Proving the ground-state spin of an eight-site piece of the triangular lattice as the repulsion varies

The sites, with one orbital each, lie on a triangular grid:

   1   2   3
 4   5   6   7
       8

The 13 nearest-neighbour bonds are 1–2–3, 4–5–6–7, 1–4, 1–5, 2–5, 2–6, 3–6, 3–7, 5–8 and 6–8. The Hamiltonian is H = −t Σ hᵢⱼ + U Σ nᵢ↑nᵢ↓ + V Σ (nᵢ − 1)(nⱼ − 1), where hᵢⱼ = Σσ (c†ᵢσ cⱼσ + h.c.) hops along a bond. Here t = −1 and V = 3 on the bonds, so energies are in units of |t|.

E(S) is the finite model's lowest energy with 10 electrons and total spin S. Which spin is lowest at each point of 6 ≤ U ≤ 16?

Lower bounds are rounded down, intervals where the spin is proved are rounded inwards, and those that contain a crossing outwards. Percentages come from the printed intervals.

The one-electron levels are −2, −1.732, −1.262, −1, 0, 0.660, 1.732 and 3.602, so 10 free electrons close a shell below a gap of 0.660. Values on a grid prove nothing in between, but each E is a minimum of functions linear in U, and so is concave. It therefore lies above the chord through any two lower bounds, between their points, and below the straight line ⟨H(U)⟩ of any one trial state, whose slope is that state's number of doubly occupied sites. The lower bounds below come from verified Cholesky factorizations (the numbers of multiplets are 1176 for S = 0 and 1512 for S = 1; 8.5 s in all), and the lines from the lowest state at each point, rounded upwards.

U | E(0) ≥ | line above E(0) | E(1) ≥ | line above E(1) | other spins ≥
6 | 2.2107 | −16.613 + 3.1374U | 2.7713 | −16.8345 + 3.2677U | 5.0183
8 | 7.9839 | −13.2418 + 2.6533U | 8.1366 | −11.5016 + 2.4548U | 10.0742
9 | 10.5423 | −11.7034 + 2.4718U | 10.5439 | −10.7314 + 2.364U | 12.3983
10 | 12.9443 | −10.4662 + 2.3411U | 12.8719 | −10.0806 + 2.2953U | 14.6299
12 | 17.4720 | −9.0117 + 2.207U | 17.3623 | −9.0764 + 2.2033U | 18.9584
16 | 26.0673 | −7.6592 + 2.108U | 25.9650 | −7.818 + 2.1115U | 27.3513

The lines above E(1) from U = 12 and 16 meet at U ≈ 13.70806, at a height of 21.1266. The nearest rival chord, under E(0), is at 21.1423 there and clears both ends too, so S = 1 on that whole interval. Between U = 9 and 10, the chord under E(1) minus the line −11.7034 + 2.4718U above E(0) goes from 0.0011 to −0.1427, which gives S = 0 from 9 up to 9.007. Between U = 10 and 9, the chord under E(0) minus the line −10.0806 + 2.2953U above E(1) goes from 0.0719 to −0.0348, which gives S = 1 from 10 down to 9.327. The points were chosen one at a time, each near the middle of a long stretch that was still open. Using every interval's chords and the lines from its two ends, they decide this much:

point added | proved | share of the range left open
6 and 16 | S = 0 on (6, 6.68); S = 1 on (15.64, 16) | 90%
12 | S = 0 on (6, 6.79); S = 1 on (11.69, 16) | 49%
10 | S = 0 on (6, 6.91); S = 1 on (9.82, 16) | 29%
8 | S = 0 on (6, 8.53); S = 1 on (9.62, 16) | 11%
9 | S = 0 on (6, 9.007); S = 1 on (9.061, 16) | 0.54%

The singlet and the triplet cross somewhere in 9.007 ≤ U ≤ 9.061. At U = 9 their lines' slopes are 2.4718 and 2.364, so raising U favours the triplet.